Weighted clusters for the SU(3) Heisenberg model on the star lattice with centred dodecagons, J = (1, 1, 1)

SU(3) spins, each with three colours, sit on the infinite star lattice with centred dodecagons. Its 2D cell has seven sites (A, B1 to B6), and B5(1,−1) is B5 shifted by (1,−1) cells. Each cell's 21 bonds form three symmetry classes:
class 1, J₁ = 1: B1–B2, B1–B3, B2–B3, B4–B5, B4–B6, B5–B6 (making triangles)
class 2, J₂ = 1: B1–B5(1,−1), B2–B4, B3–B6(1,0) (making dimers)
class 3, J₃ = 1: A–B1(0,1), A–B1(−1,1), A–B2, A–B2(0,1), A–B3, A–B3(−1,1), A–B4, A–B4(0,1), A–B5, A–B5(1,0), A–B6(1,0), A–B6(0,1) (spokes, making a connected net)
H = Σ J Pᵢⱼ counts each bond once. Pᵢⱼ swaps two sites' colours. Bound the ground-state energy per site, e.

Bounds are rounded outwards (lower ones down, upper ones up). Unless stated otherwise, gaps and percentages come from the printed numbers.

Let p₁, p₂, p₃ be the means of ⟨P⟩ over each class. Then e = (6/7)p₁ + (3/7)p₂ + (12/7)p₃. The contents of Young diagrams with at most three rows show 2p₁ + p₂ + 2p₃ ≥ −2 on a five-arm star (B1, B2, B3, A(0,−1), A(1,−1), B5(1,−1)) and 12p₃ ≥ −2 on a twelve-arm star. Multiplying by 3/7 and 1/14 and summing gives e ≥ −1.0000.

Any state bounds e from above. These repeat a unit along the given cell vectors, perhaps with commuting or disjoint gates on top, so that interval arithmetic can evaluate them on the infinite lattice.
optimized unit | repeated by | e ≤
seven unentangled spins | (1,0) (0,1) | 0.2143
one 10-site and two 9-site clusters | (2,−4) (1,0) | −0.3629
one 10-site and two 9-site clusters joined by seven 3-site gates | (2,−4) (1,0) | −0.4063

For Anderson's cluster bound, spread one cell's total couplings, 6 for p₁, 3 for p₂ and 12 for p₃, over the matching terms in a cluster, to make an operator W. Averaged over its symmetry copies, ⟨W⟩ = 7e in the ground state, so e ≥ λ/7 for its lowest eigenvalue λ. The weights can be tuned, and other terms added with weights that cancel over equivalent places, since neither changes that average. These are five of 38 clusters tried with tuned weights, each the best trade-off of bound and simplicity in its size range, except IV, picked as a weaker contrast:
I, B1 with its five neighbours: B1, B5(1,−1), B2, B3, A(0,−1), A(1,−1)
II, a class-2 bond with its six neighbours: B1, B5(1,−1), A(0,−1), A(1,−1), B2, B3, B4(1,−1), B6(1,−1)
III, a class-3 bond with seven of its 13 neighbours: A, B1(0,1), B2(0,1), B5(1,0), B3(0,1), A(1,0), B4(0,1), B6(1,0), B6(0,1)
IV, a class-1 triangle with its six neighbours: B1, B2, B3, A, A(0,−1), A(1,−1), B4, B6(1,0), B5(1,−1)
V, a triangle with seven of its 13 neighbours and one further site: B1, B2, A(0,−1), B3, B6(1,0), A, A(1,−1), B4, B5(1,−1), B6, B6(1,−1)

The table has certified lower bounds on e, with the number of free weights in brackets. The gap is from a row's best bound to the best trial state's energy, relative to 1.4063, that state's depth below the infinite-temperature energy 1.
cluster | sites | bonds by class | equal weights | tuned weights | added pair terms | added three-site terms | gap | seconds
I | 6 | 3+1+6 | −1.3532 | −1.0771 (3) | none free | −1.0704 (5) | 47% | 0.3
II | 8 | 6+1+8 | −1.1588 | −1.0209 (2) | none free | −1.0186 (3) | 44% | 0.4
III | 9 | 5+2+9 | −1.1947 | −1.0037 (13) | −0.9523 (23) | −0.9319 (67) | 37% | 3
IV | 9 | 3+3+12 | −1.1809 | −1.0317 (1) | none free | −1.0316 (2) | 44% | 0.6
V | 11 | 5+3+14 | −1.0547 | −0.9107 (9) | −0.8843 (17) | not run | 34% | 13
On V, tuned weights close 22% of the gap from −1.0547 and added pair terms 4.1%. The 8 sites of II beat the 9 of IV by 0.013.

Number the sites of V from 1 to 11. Each row's terms share its weight evenly.
for | terms | equal weight | mean in a ground state of that W | tuned weight
p₁ | 1–2 | 1.2 | −0.656 | 1.79
p₁ | 1–4, 2–4 | 2.4 | −0.816 | 3.56
p₁ | 8–10, 9–11 | 2.4 | −0.859 | 0.65
p₂ | 1–9, 2–8 | 2 | 0.009 | 2.2
p₂ | 4–5 | 1 | 0.142 | 0.8
p₃ | 1–3, 2–3 | 12/7 | 0.171 | 3.33
p₃ | 1–7, 2–6 | 12/7 | −0.203 | 1.66
p₃ | 3–8, 3–9 | 12/7 | −0.381 | 1.91
p₃ | 3–10, 3–11 | 12/7 | −0.498 | 1.74
p₃ | 4–6, 4–7 | 12/7 | 0.241 | 1.68
p₃ | 5–6, 5–7 | 12/7 | −0.792 | 0.66
p₃ | 6–8, 7–9 | 12/7 | −0.134 | 1.02
Equal weights let p₃ be −0.792 on 5–6 but 0.241 on the equivalent 4–6. Tuning gives these two terms the weights 0.33 and 0.84, and both means become −0.271 in a mixture of the tuned W's lowest states. For the Young diagrams [5,3,3], [4,4,3], [5,4,2], [6,3,2], [7,2,2], W's lowest levels are −6.3765, −6.3748, −6.0197, −5.4272, −4.4883, and no other sector goes below the least of them. With these rounded weights, interval Cholesky factorization proves W ≥ −6.3765, so e ≥ −0.9110. The table's −0.9107 comes from a separate certificate, with the weights tuned to seven decimals.

That optimum still tells apart operators that the lattice makes equivalent. Added terms equalize the sets (a), (b) and (c) in turn, each the best of up to four tried, using six of the eight further free weights.
set | added terms | mean just before its turn | weight
(a) | P on 1–6, 2–7 | 0.479 | 0.37
(a) | P on 3–4 | 0.505 | 0.09
(a) | P on 6–10, 7–11 | 0.120 | −0.46
(b) | P on 3–5 | 0.109 | 0.35
(b) | P on 6–9, 7–8 | −0.147 | −0.35
(c) | P on 1–5, 2–5 | 0.572 | 0.36
(c) | P on 1–8, 2–9 | 0.590 | −0.03
(c) | P on 1–11, 2–10 | 0.589 | 0.22
(c) | P on 4–8, 4–9 | 0.515 | −0.55
The twelve earlier weights are now 1.78, 3.41, 0.81, 2.2, 0.8, 3.8, 1.6, 1.9, 2.19, 1.62, 0.33, 0.56. With this rounding, W ≥ −6.2044, so e ≥ −0.8864, a gain of 0.0246. With unrounded weights, the three steps bring 67%, 23% and 10% of the gain. The table's −0.8843 comes from a separate certificate, with all 17 free weights tuned to seven decimals.

The best lower bound is the table's entry for V with added pair terms, whose certificate isn't printed. So −0.8843 ≤ e ≤ −0.4063, which is 0.6206 to 1.0986 below the unentangled state's 0.2143.
uncertified mean | optimum of cluster V | best trial state | difference × coefficient in e
p₁ | −0.3448 | −0.6199 | −0.2358
p₂ | −0.3794 | 0.0154 | 0.1692
p₃ | −0.2486 | 0.0691 | 0.5446
The last column adds up to 0.4780, which is cluster V's gap.

Retuning cluster III, without added terms, at other values of J₂ gives these bounds, beside its uncertified means:
J₂ | e ≥ | p₁ | p₂ | p₃
0.25 | −0.9761 | −0.61 | 0.34 | −0.29
0.5 | −0.9552 | −0.56 | 0.04 | −0.28
0.75 | −0.9671 | −0.49 | −0.24 | −0.28
1.25 | −1.0564 | −0.34 | −0.55 | −0.28
1.5 | −1.1197 | −0.28 | −0.63 | −0.28
2 | −1.2681 | −0.18 | −0.75 | −0.28